Bottom of the lowest band, from local energies, in a hexagonal lattice with plane group p6mm

A particle in the infinite continuum has H = −∇² + V, where

V = 0.3 C₁ + 0.3 C₂ + 0.2 C₃ + 0.2 C₄
C₁ = cos x + cos y + cos(x − y)
C₂ = cos(2x − y) + cos(x − 2y) + cos(x + y)
C₃ = cos 2x + cos 2y + cos(2x − 2y)
C₄ = cos 3x + cos 3y + cos(3x − 3y)

The coordinates are the phases bᵢ·r of the cell's reciprocal basis, so ∇² = ∂x² + ∂x∂y + ∂y², with energies in units of ħ²b₁²/2m. Reciprocal vectors G = (h, j) have integer entries, and |G|² = h² + hj + j². Bound the least energy E₀, which is measured from V's mean.

Bounds are rounded outwards (lower ones down, upper ones up). Percentages come from the printed numbers.

Term by term V ≥ −(0.3×3 + 0.3×3 + 0.2×3 + 0.2×3) = −3, and subdividing the cell proves V ≥ v = −0.767. To improve on E₀ ≥ −0.767, write H = (∇ + ∇S)†·(∇ + ∇S) + ε, with S real and periodic. Here ε = V + ∇²S − |∇S|² is the local energy of exp(−S). The first term is nonnegative and annihilates exp(−S), so min ε ≤ E₀ ≤ max ε (Barta).

Build S from C₁, C₂, C₃ and C₄. Each symmetrized wave C below has −∇²C = tC, so its coefficient in ∇Cᵢ·∇Cⱼ is that in CᵢCⱼ times (tᵢ + tⱼ − t)/2.

wave | t | size at most
C₁ | 1 | 3
C₂ | 3 | 3
C₃ | 4 | 3
C₄ | 9 | 3
C₅ = cos(3x − 2y) + cos(3x − y) + cos(2x − 3y) + cos(2x + y) + cos(x − 3y) + cos(x + 2y) | 7 | 6
C₆ = cos(4x − 2y) + cos(2x − 4y) + cos(2x + 2y) | 12 | 3
C₇ = cos(4x − 3y) + cos(4x − y) + cos(3x − 4y) + cos(3x + y) + cos(x − 4y) + cos(x + 3y) | 13 | 6
C₈ = cos 4x + cos 4y + cos(4x − 4y) | 16 | 3
C₉ = cos(5x − 3y) + cos(5x − 2y) + cos(3x − 5y) + cos(3x + 2y) + cos(2x − 5y) + cos(2x + 3y) | 19 | 6
C₁₀ = cos(5x − 4y) + cos(5x − y) + cos(4x − 5y) + cos(4x + y) + cos(x − 5y) + cos(x + 4y) | 21 | 6
C₁₁ = cos 5x + cos 5y + cos(5x − 5y) | 25 | 3
C₁₂ = cos(6x − 3y) + cos(3x − 6y) + cos(3x + 3y) | 27 | 3
C₁₃ = cos 6x + cos 6y + cos(6x − 6y) | 36 | 3

C₁² = 3/2 + C₁ + C₂ + (1/2) C₃, so |∇C₁|² = 3/2 + (1/2) C₁ − (1/2) C₂ − (1/2) C₃
C₁C₂ = C₁ + C₃ + (1/2) C₅, so ∇C₁·∇C₂ = (3/2) C₁ − (3/4) C₅
C₁C₃ = (1/2) C₁ + C₂ + (1/2) C₅ + (1/2) C₄, so ∇C₁·∇C₃ = C₁ + C₂ − (1/2) C₅ − C₄
C₁C₄ = (1/2) C₃ + (1/2) C₅ + (1/2) C₇ + (1/2) C₈, so ∇C₁·∇C₄ = (3/2) C₃ + (3/4) C₅ − (3/4) C₇ − (3/2) C₈
C₂² = 3/2 + C₂ + C₄ + (1/2) C₆, so |∇C₂|² = 9/2 + (3/2) C₂ − (3/2) C₄ − (3/2) C₆
C₂C₃ = C₁ + (1/2) C₅ + (1/2) C₇, so ∇C₂·∇C₃ = 3 C₁ − (3/2) C₇
C₂C₄ = C₂ + C₆ + (1/2) C₁₀, so ∇C₂·∇C₄ = (9/2) C₂ − (9/4) C₁₀
C₃² = 3/2 + C₃ + C₆ + (1/2) C₈, so |∇C₃|² = 6 + 2 C₃ − 2 C₆ − 2 C₈
C₃C₄ = (1/2) C₁ + (1/2) C₅ + (1/2) C₉ + (1/2) C₁₁, so ∇C₃·∇C₄ = 3 C₁ + (3/2) C₅ − (3/2) C₉ − 3 C₁₁
C₄² = 3/2 + C₄ + C₁₂ + (1/2) C₁₃, so |∇C₄|² = 27/2 + (9/2) C₄ − (9/2) C₁₂ − (9/2) C₁₃

For S = s₁C₁ + s₂C₂ + s₃C₃ + s₄C₄, ε has mean −1.5 s₁² − 4.5 s₂² − 6 s₃² − 13.5 s₄², and its terms include C₁ times 0.3 − s₁ − 0.5 s₁² − 3 s₁s₂ − 2 s₁s₃ − 6 s₂s₃ − 6 s₃s₄, C₂ times 0.3 − 3 s₂ + 0.5 s₁² − 2 s₁s₃ − 1.5 s₂² − 9 s₂s₄, C₃ times 0.2 − 4 s₃ + 0.5 s₁² − 3 s₁s₄ − 2 s₃² and C₄ times 0.2 − 9 s₄ + 2 s₁s₃ + 1.5 s₂² − 4.5 s₄².

The coefficients 0.3, 0.1, 0.05 and 1/45 would make ∇²S cancel V. Tuned for a term-by-term estimate, S = 0.18 C₁ + 0.089 C₂ + 0.049 C₃ + 0.025 C₄ gives
ε = −0.107088 + 0.004584 C₁ − 0.0003465 C₂ + 0.001898 C₃ + 0.001709 C₄ + 0.022425 C₅ + 0.0166835 C₆ + 0.019833 C₇ + 0.018302 C₈ + 0.003675 C₉ + 0.0100125 C₁₀ + 0.00735 C₁₁ + 0.0028125 C₁₂ + 0.0028125 C₁₃.
The waves add up to at most 0.5052 in size, so E₀ ≥ −0.613.

Tuned for the true minimum, S = 0.16 C₁ + 0.079 C₂ + 0.043 C₃ + 0.022 C₄ gives
ε = −0.0841125 + 0.049462 C₁ + 0.0370365 C₂ + 0.026542 C₃ + 0.0229435 C₄ + 0.017722 C₅ + 0.0130595 C₆ + 0.015471 C₇ + 0.014258 C₈ + 0.002838 C₉ + 0.007821 C₁₀ + 0.005676 C₁₁ + 0.002178 C₁₂ + 0.002178 C₁₃.
At (π, π/2), ε ≈ −0.127, and subdivision proves −0.131 ≤ ε ≤ 0.70 everywhere.

Since min ε is concave in S, it can be maximized numerically, and then proved by subdivision. The listed waves join S in order of their terms' sizes in the last ε above. The shortfall is measured from the upper end of −0.105829 ≤ E₀ ≤ −0.105828, which Ritz's method and a Schur complement give in 498 fully symmetric functions (the ground state is positive, so it has that symmetry).

waves in S | rounded coefficients of C₁, C₂, C₃, C₄ | E₀ ≥ | relative shortfall | time
C₁, C₂, C₃ and C₄ | 0.16, 0.079, 0.043, 0.022 | −0.1278 | 21% | 82 ms
+ C₅, C₇ | 0.16, 0.080, 0.043, 0.022 | −0.1238 | 17% | 0.1 s
+ C₆, C₈, C₁₀ | 0.18, 0.085, 0.045, 0.023 | −0.1180 | 12% | 0.1 s
+ C₉, C₁₁, C₁₂, C₁₃ | 0.18, 0.086, 0.047, 0.024 | −0.1075 | 1.6% | 1.9 s
+ 13 more from the previous row's ε | 0.18, 0.087, 0.048, 0.025 | −0.10597 | 0.13% | 9.2 s

Add one wave to C₁, C₂, C₃ and C₄ and optimize again, for six of the nine others. C₅ with a rounded coefficient of −0.00052 gives E₀ ≥ −0.1267 (removing 5.0% of the shortfall), C₆ with 0.00025 gives −0.1267 (5.0%), C₇ with 0.00027 gives −0.1241 (17%) and C₉ with −0.00015 gives −0.1262 (7.3%). C₈ and C₁₀ each remove little or nothing.

Second-order perturbation theory gives −0.3²×(3/2)/1 − 0.3²×(3/2)/3 − 0.2²×(3/2)/4 − 0.2²×(3/2)/9 ≈ −0.2017, which is provably too low, by about 91% of |E₀|.